Bose–Hubbard model on the three-dimensional Lieb lattice at filling 2

Each site of the infinite three-dimensional Lieb lattice (A sites at the corners of cubes and B sites on their edges) holds any number of bosons, n = b†b. An A site (1/4 of all) has 6 neighbours, and a B site has 2 neighbours.
H = −Σ_⟨ij⟩ K_ij + Σ u_i, with K_ij = b_i†b_j + h.c. and u = 30n(n − 1).
Bound e, the lowest energy per site at mean density ⟨n⟩ = 2.

Bounds and percentage ranges are rounded outwards (lower ends down, upper ends up). Gaps and other percentages come from the printed numbers.

Anderson's bound writes H as a sum of overlapping cluster Hamiltonians h, each at least its lowest level. A chemical potential handles the density: replacing u by v = u − 90n shifts e by −180. Each h conserves N = Σ n, so small N can be diagonalized (levels at or near the minimum are rounded down, to certified floors). For the tail of large N, h is bounded by a sum of one-site floors, since ±K_ij ≤ n_i + n_j.
A bond, from A to B, has h = −K₁₂ + (1/6)v₁ + ½v₂. On |0, 4⟩, |1, 3⟩, |2, 2⟩, |3, 1⟩, |4, 0⟩ it is [0, −2, 0, 0, 0; −2, −60, −√6, 0, 0; 0, −√6, −80, −√6, 0; 0, 0, −√6, −60, −2; 0, 0, 0, −2, 0]. For N = 0…4 the lowest levels are 0, −45.033, −61.439, −75.482, −80.5844. For whole n the floor is 5n² − 21n ≥ 5n − 33 on A and 15n² − 61n ≥ 5n − 72 on B, so h ≥ 5N − 105, which is at least −80 from N = 5 on. So e ≥ 180 + 3/2 × (−80.5844) ≥ 59.123.

For the star of bonds around an A site, let h be 0.92u − 79.4n at the centre, plus the mean of 0.66u − 45n − 3.42K over its 6 neighbours. For N = 0…16 the lowest levels are 0, −79.427, −103.831, −111.682, −119.411, −127.022, −134.513, −141.878, −149.106, −150.612, −151.895, −152.963, −153.818, −154.447, −154.8238, −150.038, −144.904. For whole n the floor is 27.6n² − 110.42n ≥ 5.2n − 120.84 on the centre and 3.3n² − 11.37n ≥ 5.2n − 20.01 on each of 6 tips, so h ≥ 5.2N − 240.9, which is at least −152.5 from N = 17 on.
For the star of bonds around a B site, let h be 0.78u − 69.6n at the centre, plus the mean of (2/75)u − (26/15)n − 0.86K over its 2 neighbours. For N = 0…10 the lowest levels are 0, −69.605, −92.434, −93.377, −94.25, −94.427, −94.4734, −93.88, −93.104, −91.735, −90.142. For whole n the floor is 23.4n² − 93.86n ≥ (4/3)n − 7259/75 on the centre and 0.4n² − (509/300)n ≥ (4/3)n − 5.72 on each of 2 tips, so h ≥ (4/3)N − 8117/75, which is at least −93.56 from N = 11 on.
The stars add up to H with u replaced by u − 84.6n, so e ≥ 169.2 + 1/4 × (−154.8238) + 3/4 × (−94.4734) ≥ 59.639.

Trial states bound e from above. The best Gutzwiller product of one-site states that was found has n = 2. On-site energy 60 and hopping 0 give e ≤ 60.000. Products of clusters of 2 and 1 sites, holding 1/6 of the bonds, give 59.951. Those of 4 sites, holding 1/2 of the bonds, give 59.851. A pair gas starts from n = 2 everywhere, with energy 60. Exciting a bond to (|3, 1⟩ + |1, 3⟩)/√2 costs Δ = 60, with matrix element τ = 2√3. Let ψ be the square root of a distribution that excites disjoint bonds with weight y² each, y = 0.056. As ψ ≥ 0 and no off-diagonal element of H is positive, other hops can be dropped, and a bond that is excited with probability w adds at most w(Δ − 2τ/y). The monomer–dimer recursion gives w ≥ 0.003068. With 3/2 bonds per site that adds at most −0.293, so e ≤ 59.707.

In the table, a cluster's bonds first have equal weights within a class, each with its share of its ends. Then each u, n and bond gets its own weight. The chemical potential is optimized for every entry. Sectors up to the listed N (lower for a row's smaller clusters) are certified one by one, on symmetric states, which hold the lowest level by Perron–Frobenius. A double star is a bond and every bond that touches it. An asterisk means that the tail's floor is reached, so a higher N could do better. Gaps from the reweighted bounds to 59.707 are relative to T = 0.569, the size of the retained hopping energy in the pair gas.
clusters | sites | N ≤ | states in the largest sector | e ≥ (equal) | e ≥ (reweighted) | gap | seconds
bonds | 2 | 24 | 25 | 59.123 | 59.123 | 103% | 0.1
stars | 7, 3 | 20 | 1513 | 59.563 | 59.639 | 12% | 1
double stars | 8 | 27 | 119633 | 59.592 | 59.673* | 6.0% | 330

For the double stars, leaving the weights of n, of u or of the bonds unoptimized gives 59.608, 59.600 or 59.628. With all weights free, also making equivalent sites agree on every P(n) up to n = 5 gives 59.674. Thus 59.674 ≤ e ≤ 59.707, and the Gutzwiller bound is too high by 51% to 58% of T.

With the hopping scaled by s, using reweighted stars:
s | e ≥ | Gutzwiller e ≤ | its largest |⟨b⟩|
1/4 | 59.980 | 60.000 | 0
1/2 | 59.917 | 60.000 | 0
3/4 | 59.805 | 60.000 | 0
5/4 | 59.411 | 60.000 | 0
3/2 | 59.118 | 60.000 | 0
2 | 58.327 | 59.885 | 0.69
As e is concave in s, the true hopping energy at s = 1 is at least (59.118 − 59.707)/0.5 = −1.178 and at most (59.707 − 59.917)/0.5 = −0.42.